The best order of 9 unequal ions on a ring

9 classical particles move on a circle of radius 1: 2 of kind A (charge q = 1), 3 of kind B (charge q = 2), 3 of kind C (charge q = 4) and 1 of kind D (charge q = 6). A pair at chord distance r adds qq′/r. Find the order in the ground state, and enclose its energy E₀.

Bounds, including the cost of other orders, are rounded outwards (lower ones down, upper ones up), and the closest rival's energy down and its slack up. Percentages come from the printed bounds.

Clusters first. Each pair is best off diametrically opposite, which gives AA 1 × 0.5, AB 6 × 1, AC 6 × 2, AD 2 × 3, BB 3 × 2, BC 9 × 4, BD 3 × 6, CC 3 × 8, CD 3 × 12. So E₀ ≥ 144.5. The sum of a triple's three such pair energies has the minimum (certified as below) AAB 2.859 (×3), AAC 5.032 (×3), AAD 7.158 (×1), ABB 4.569 (×6), ABC 7.859 (×18), ABD 11.073 (×6), ACC 13.321 (×6), ACD 18.665 (×6), BBB 6.928 (×1), BBC 11.437 (×9), BBD 15.816 (×3), BCC 18.276 (×9), BCD 24.912 (×9), CCC 27.713 (×1), CCD 36.823 (×3). Each pair lies in 7 triples, and dividing the total by 7 gives E₀ ≥ 163.17. The 126 clusters of 4, divided by 21, give 178.07. The 126 clusters of 5, divided by 35, give 190.74.

In a fixed cyclic order a pair's angle θ stays between 0 and 2π, and with r = 2 sin(θ/2) its energy has a second derivative of at least (1/8)qq′. Under shifts δ with Σqδ = 0, the pairs' Taylor terms ½ × (1/8)qq′(δ − δ′)² add up to (13/8)Σqδ², as Σq = 26. So trial angles with net torques G (per radian) bound their whole order by E ≥ E_trial − Σ (2/13)G²/q. Take ABCBCBCAD at 0, 27.2, 69.1, 111.3, 153.6, 196, 238.5, 274.9, 318 degrees. For each later particle, a row gives the distance, the pair energy and the torque on that particle, each calculated from the angles.
A₁ | 0.47, 4.25275, 8.789 | 1.134, 3.52656, 2.561 | 1.651, 1.21123, 0.414 | 1.947, 2.05428, 0.241 | 1.981, 1.00983, −0.071 | 1.745, 2.29227, −0.642 | 1.352, 0.73939, −0.403 | 0.717, 8.37128, −10.904
B₂ | 0.715, 11.18715, 14.61 | 1.34, 2.98606, 1.655 | 1.785, 4.48136, 1.132 | 1.99, 2.00959, 0.099 | 1.926, 4.154, −0.582 | 1.661, 1.2041, −0.404 | 1.136, 10.56629, −7.658
C₃ | 0.72, 11.11121, 14.398 | 1.345, 11.89827, 6.549 | 1.789, 4.47155, 1.117 | 1.991, 8.03435, 0.373 | 1.95, 2.05178, −0.235 | 1.649, 14.55215, −4.991
B₄ | 0.722, 11.08614, 14.328 | 1.347, 2.96887, 1.629 | 1.791, 4.46572, 1.108 | 1.98, 1.01033, 0.073 | 1.946, 6.16664, −0.732
C₅ | 0.723, 11.0612, 14.259 | 1.35, 11.85279, 6.479 | 1.743, 2.29452, 0.645 | 1.981, 12.11206, 0.83
B₆ | 0.725, 11.03637, 14.19 | 1.271, 1.5738, 0.956 | 1.749, 6.86012, 1.901
C₇ | 0.625, 6.40338, 9.738 | 1.279, 18.76645, 11.282
A₈ | 0.735, 8.16742, 10.341
particle | G | slack
A₁ | 0.015 | 3.5×10⁻⁵
B₂ | −0.063 | 0.00031
C₃ | −0.04 | 6.2×10⁻⁵
B₄ | 0.061 | 0.00029
C₅ | 0.037 | 5.3×10⁻⁵
B₆ | −0.014 | 1.5×10⁻⁵
C₇ | −0.094 | 0.00034
A₈ | 0.029 | 0.00013
D₉ | 0.069 | 0.00012
The rows' pair energies sum to 23.45759 + 36.58855 + 52.11931 + 25.6977 + 37.32057 + 19.47029 + 25.16983 + 8.16742. The minimum for ABCBCBCAD is therefore in [227.9899, 227.9913].

trial for ABCBCBCAD | lower | upper | gap/E₀
equal spacing | 212 | 230 | 7.9%
equilibrium rounded to 5° | 222.4 | 228.4 | 2.6%
equilibrium rounded to 1° | 227.86 | 228.01 | 0.066%
equilibrium rounded to 0.1° | 227.9899 | 227.9913 | 0.00061%
Measured from the final upper bound, the cluster bounds leave 37%, 28%, 22% and 16%.

The closest rival, ACACBCBBD, taken at 0, 36.4, 72, 107.5, 149.7, 191.9, 233.8, 267, 316.8, has the torques −0.038, 0.063, −0.018, −0.062, −0.004, 0.008, 0.028, −0.025, 0.049, so it can't go below its energy less its slack, 228.0055 − 0.0008 = 228.0047. Certifying all 280 orders (up to rotation and reflection) at their equilibria, in interval arithmetic, took 0.7 s. The table has the lowest 14 and the highest two.
rank | order | spacings, each to the nearest degree | E, at least
1 | ABCBCBCAD | 27, 42, 42, 42, 42, 42, 36, 43, 42 | 227.99114
2 | ACACBCBBD | 36, 36, 35, 42, 42, 42, 33, 50, 43 | 228.0054
3 | ACBBDACBC | 35, 42, 33, 50, 43, 36, 42, 42, 35 | 228.0071
4 | ACBBCBCAD | 36, 42, 33, 42, 42, 42, 36, 43, 43 | 228.0200
5 | ABCBCACBD | 27, 42, 42, 42, 35, 36, 43, 50, 42 | 228.0249
6 | ABCACBCBD | 27, 42, 35, 35, 42, 42, 43, 50, 42 | 228.0263
7 | ACACBBDBC | 35, 35, 35, 42, 33, 50, 51, 43, 36 | 228.0420
8 | ABDACBCBC | 27, 50, 43, 36, 42, 42, 42, 42, 35 | 228.0526
9 | ACBBCACBD | 36, 42, 33, 42, 35, 35, 43, 51, 43 | 228.0553
10 | ACACBBCBD | 36, 36, 35, 42, 33, 42, 43, 51, 43 | 228.0568
11 | ABDBCACBC | 27, 50, 51, 43, 36, 35, 42, 42, 35 | 228.0868
12 | ABDBCBCAC | 27, 50, 51, 43, 42, 42, 35, 35, 35 | 228.0892
13 | AACBCBCBD | 21, 35, 42, 42, 42, 42, 43, 50, 42 | 228.098
14 | ABCBCCBAD | 27, 42, 42, 43, 53, 42, 27, 42, 42 | 228.104
279 | AABBCCDCB | 19, 24, 31, 41, 53, 63, 62, 41, 25 | 229.40
280 | AABBCDCCB | 19, 24, 31, 42, 62, 62, 53, 41, 25 | 229.40
The first equilibrium's energy is at most 227.99115. So 227.99114 ≤ E₀ ≤ 227.99115, and the ground state is ABCBCBCAD. Any inequivalent order costs at least 0.014 more, about 0.0061% of E₀.